A Jastrow factor for the transverse-field Ising model on a graph of seven sites and eight bonds

Each site has a spin ½ with Pauli matrices X, Y, Z, and a string is a product of these. Enclose the lowest eigenvalue E₀ of
  (a) H = Z₁Z₂ + Z₁Z₃ + Z₂Z₄ + Z₃Z₅ + Z₃Z₆ + Z₄Z₇ + Z₅Z₆ + Z₆Z₇ − 5X₁ − 5X₂ − 5X₃ − 5X₄ − 5X₅ − 5X₆ − 5X₇
  (b) H = −3Z₁Z₂ − 2Z₁Z₃ − Z₂Z₄ − Z₃Z₅ − 2Z₃Z₆ − 2Z₄Z₇ − Z₅Z₆ − Z₆Z₇ − 3X₁ − 2X₂ − X₃ − 2X₄ − X₅ − 3X₆ − 2X₇

Bounds are rounded outwards (lower ones down, upper ones up). Percentages come from the rounded numbers as printed.

(a) Call a bond broken if its ZZ term is positive, and let ψ be the product of a factor x for each broken bond. No off-diagonal element of H is positive, so the least value of Hψ/ψ is a lower bound (Barta). Flipping a spin multiplies ψ by x for each of its bonds that breaks, and by 1/x for each that heals. Divide the size of each ZZ coupling into shares for its first and second site. Then Hψ/ψ is a sum over sites of a field term, the coefficient of X times those factors, and a bond term, the shares of the broken bonds minus those of the others. Each site can be minimized separately. Take
bond | x | shares of its two sites
1–2 | 7/8 | 1/2, 1/2
1–3 | 7/8 | 1/2, 1/2
2–4 | 7/8 | 1/2, 1/2
3–5 | 7/8 | 1/2, 1/2
3–6 | 7/8 | 1/2, 1/2
4–7 | 7/8 | 1/2, 1/2
5–6 | 7/8 | 1/2, 1/2
6–7 | 7/8 | 1/2, 1/2
Each line names a site's bonds, and gives its field term plus its bond term for every pattern, in binary order with 1 for broken (00, 01, 10, 11 for two bonds):
  sites 1 (1–2, 1–3), 2 (1–2, 2–4), 4 (2–4, 4–7), 5 (3–5, 5–6) and 7 (4–7, 6–7), x = (7/8, 7/8), shares (1/2, 1/2): −245/64 − 1, −5, −5, −320/49 + 1; least −271/49
  sites 3 (1–3, 3–5, 3–6) and 6 (3–6, 5–6, 6–7), x = (7/8, 7/8, 7/8), shares (1/2, 1/2, 1/2): −1715/512 − 3/2, −35/8 − 1/2, −35/8 − 1/2, −40/7 + 1/2, −35/8 − 1/2, −40/7 + 1/2, −40/7 + 1/2, −2560/343 + 3/2; least −4091/686
So E₀ ≥ −271/49 − 271/49 − 4091/686 − 271/49 − 271/49 − 4091/686 − 271/49 ≥ −39.5802.

For an upper bound, take the state with X₁ = X₂ = X₃ = X₄ = X₅ = X₆ = X₇ = 1. Only products of the fixed strings have nonzero means, so ⟨Z₁Z₂⟩ = ⟨Z₁Z₃⟩ = ⟨Z₂Z₄⟩ = ⟨Z₃Z₅⟩ = ⟨Z₃Z₆⟩ = ⟨Z₄Z₇⟩ = ⟨Z₅Z₆⟩ = ⟨Z₆Z₇⟩ = 0. This gives ⟨H⟩ = −5 − 5 − 5 − 5 − 5 − 5 − 5 = −35.

Hence −39.5802 ≤ E₀ ≤ −35, a gap of 13% of the trial energy's depth below the spectrum's mean (at 0). Numerically (uncertified) E₀ ≈ −35.3868, so the lower bound has 92% of the slack.

(b) Take
bond | x | shares of its two sites
1–2 | 3/5 | 3/2, 3/2
1–3 | 3/4 | 3/2, 1/2
2–4 | 4/5 | 1/4, 3/4
3–5 | 2/3 | 1/2, 1/2
3–6 | 3/4 | 1/4, 7/4
4–7 | 3/5 | 1, 1
5–6 | 3/4 | 1/4, 3/4
6–7 | 4/5 | 1/2, 1/2
The site terms are
  site 1 (1–2, 1–3), x = (3/5, 3/4), shares (3/2, 3/2): −27/20 − 3, −12/5, −15/4, −20/3 + 3; least −87/20
  site 2 (1–2, 2–4), x = (3/5, 4/5), shares (3/2, 1/4): −24/25 − 7/4, −3/2 − 5/4, −8/3 + 5/4, −25/6 + 7/4; least −11/4
  site 3 (1–3, 3–5, 3–6), x = (3/4, 2/3, 3/4), shares (1/2, 1/2, 1/4): −3/8 − 5/4, −2/3 − 3/4, −27/32 − 1/4, −3/2 + 1/4, −2/3 − 1/4, −32/27 + 1/4, −3/2 + 3/4, −8/3 + 5/4; least −13/8
  site 4 (2–4, 4–7), x = (4/5, 3/5), shares (3/4, 1): −24/25 − 7/4, −8/3 + 1/4, −3/2 − 1/4, −25/6 + 7/4; least −271/100
  site 5 (3–5, 5–6), x = (2/3, 3/4), shares (1/2, 1/4): −1/2 − 3/4, −8/9 − 1/4, −9/8 + 1/4, −2 + 3/4; least −5/4
  site 6 (3–6, 5–6, 6–7), x = (3/4, 3/4, 4/5), shares (7/4, 3/4, 1/2): −27/20 − 3, −135/64 − 2, −12/5 − 3/2, −15/4 − 1/2, −12/5 + 1/2, −15/4 + 3/2, −64/15 + 2, −20/3 + 3; least −87/20
  site 7 (4–7, 6–7), x = (3/5, 4/5), shares (1, 1/2): −24/25 − 3/2, −3/2 − 1/2, −8/3 + 1/2, −25/6 + 3/2; least −8/3
So E₀ ≥ −87/20 − 11/4 − 13/8 − 271/100 − 5/4 − 87/20 − 8/3 ≥ −19.7017.

For an upper bound, take these blocks side by side (unnormalized, with Z = 1 on ↑):
  |↑↑⟩ + |↑↓⟩ + |↓↑⟩ + 3|↓↓⟩ on sites 1 and 2, with ⟨X₁⟩ = ⟨X₂⟩ = ⟨Z₁Z₂⟩ = 2/3, ⟨Z₁⟩ = ⟨Z₂⟩ = −2/3
  |↑↑⟩ + |↑↓⟩ + 3|↓↑⟩ + 7|↓↓⟩ on sites 3 and 6, with ⟨X₃⟩ = 1/3, ⟨Z₃⟩ = −14/15, ⟨X₆⟩ = 11/15, ⟨Z₆⟩ = −2/3, ⟨Z₃Z₆⟩ = 2/3
  2|↑↑⟩ + 2|↑↓⟩ + 2|↓↑⟩ + 5|↓↓⟩ on sites 4 and 7, with ⟨X₄⟩ = ⟨X₇⟩ = 28/37, ⟨Z₄⟩ = ⟨Z₇⟩ = −21/37, ⟨Z₄Z₇⟩ = 21/37
  |↑⟩ + 3|↓⟩ on site 5, with ⟨X₅⟩ = 3/5, ⟨Z₅⟩ = −4/5
A term's mean is the product of its parts' means in the blocks. This gives ⟨H⟩ = −3·(2/3) − 2·(−2/3)·(−14/15) − (−2/3)·(−21/37) − (−14/15)·(−4/5) − 2·(2/3) − 2·(21/37) − (−4/5)·(−2/3) − (−2/3)·(−21/37) − 3·(2/3) − 2·(2/3) − 1/3 − 2·(28/37) − 3/5 − 3·(11/15) − 2·(28/37) ≤ −17.2433.

Hence −19.7017 ≤ E₀ ≤ −17.2433, a gap of 14% of the trial energy's depth below the spectrum's mean (at 0). Numerically E₀ ≈ −17.5865, so the lower bound has 86% of the slack.